Hydrogen in a hard sphere with an electric field

In atomic units and without spin, H = ½p² − 1/r + 0.8z in the continuum ball r < 2, with ψ = 0 at its wall. Enclose E, the lowest level with L_z = 0. Levels are counted within that sector.

Bounds are rounded outwards (lower ones and floors down, upper ones up). Gaps come from the printed numbers.

Split off U = 0.8z, which is at least −1.6 in the ball. The rest separates, and local energies bound its first levels:
level | orbital | at least | with U = −1.6
1 | 1s | −0.126 | −1.726
2 | 2p | 1.576 | −0.024
3 | 3d | 3.327 | 1.727

Try f = (2 − r)Y(0, 0), where Y(ℓ, m) are normalized spherical harmonics with Condon–Shortley signs.
  zY(0, 0) = r[(√3/3)Y(1, 0)], and ⟨r⟩ = 1.
With ⟨½p²⟩ = 5/4 and ⟨1/r⟩ = 5/4, E ≤ 1.25 − 1.25 ≤ 0.000, and the variance is 0.8688. Temple's bound E ≥ ⟨H⟩ − variance/(ρ − ⟨H⟩) needs a floor ρ under level 2 but above ⟨H⟩, and −0.024 is too low.

To raise it, replace U by sU − 1.6(1 − s), so that every level rises with s. A floor ρ for one level then stays valid at larger s. There, each negative root of (H − ρ)v = μ(H − ρ)²v in a basis gives a floor ρ + 1/μ for one of the levels below (Lehmann). With 105 polynomials, and each s chosen beforehand from their Ritz values:
s | floor used | new floors, from level 1 | seconds, given the matrices
1 | 1.727 for level 3 | −0.235, 1.490 | 0.005
With ρ = 1.490 as the floor for level 2, the single function f gives about 0.0000 − 0.8688/1.49, so E ≥ −0.59. Four orthogonal functions, each normalized, do better:
function | row of H | row of H² | coefficient
(2 − r)Y(0, 0) | 0, 0.6614, 0.4938, 0 | 0.8688, 3.4685, 1.0801, 0.7889 | 30
(2 − r)(r − 1)Y(0, 0) | 0.6614, 3.5000, 0.3266, 0.4216 | 3.4685, 20.4094, 2.5311, 5.3759 | −5
r(2 − r)Y(1, 0) | 0.4938, 0.3266, 1.7500, 0.9682 | 1.0801, 2.5311, 5.8900, 15.2084 | −6
r(2 − r)(r − 5/4)Y(1, 0) | 0, 0.4216, 0.9682, 7.0500 | 0.7889, 5.3759, 15.2084, 84.7574 | 1
That mixture has ⟨H⟩ ≈ −214.8764/962 ≈ −0.2234, ⟨H²⟩ ≈ 122.5066/962 ≈ 0.1273 and variance 0.0774, so −0.269 ≤ E ≤ −0.223.

Lehmann's lower bound is Temple's for the best mixture. Here it and Ritz's upper bound use polynomials in r, x, y and z that vanish at the wall, and Δ ≈ 1.72 is the distance to level 2.
degree | functions | Lehmann from −0.024 | Lehmann from 1.490 | Ritz | gap/Δ | seconds, given the matrices
1 | 1 | no bound | −0.59 | 0.01 | 0.35 | 0.003
2 | 3 | −1.09 | −0.278 | −0.215 | 0.037 | 0.003
3 | 6 | −0.298 | −0.2348 | −0.2331 | 9.9e-4 | 0.003
4 | 10 | −0.2369 | −0.23416 | −0.23405 | 6.4e-5 | 0.003
5 | 15 | −0.23433 | −0.234091 | −0.234075 | 9.3e-6 | 0.003
7 | 28 | −0.234077244 | −0.234077157 | −0.234077144 | 7.6e-9 | 0.004

The best function has ⟨z⟩ ≈ −0.271 (f has 0), and its largest weights are 0.9389 on Y(0, 0), 0.0598 on Y(1, 0), 0.0012 on Y(2, 0) and 1.1e-5 on Y(3, 0) (uncertified).

Scaling the applied field:
factor | steps in s | level 2's floor before | after | lower | upper
0.1 | 0 | 1.416 | 1.416 | −0.12610 | −0.12609
0.3 | 1 | 1.096 | 1.567 | −0.13487 | −0.13486
0.7 | 1 | 0.456 | 1.532 | −0.17859 | −0.17858
1 | 1 | −0.024 | 1.490 | −0.23408 | −0.23407
1.3 | 3 | −0.504 | 1.436 | −0.30864 | −0.30863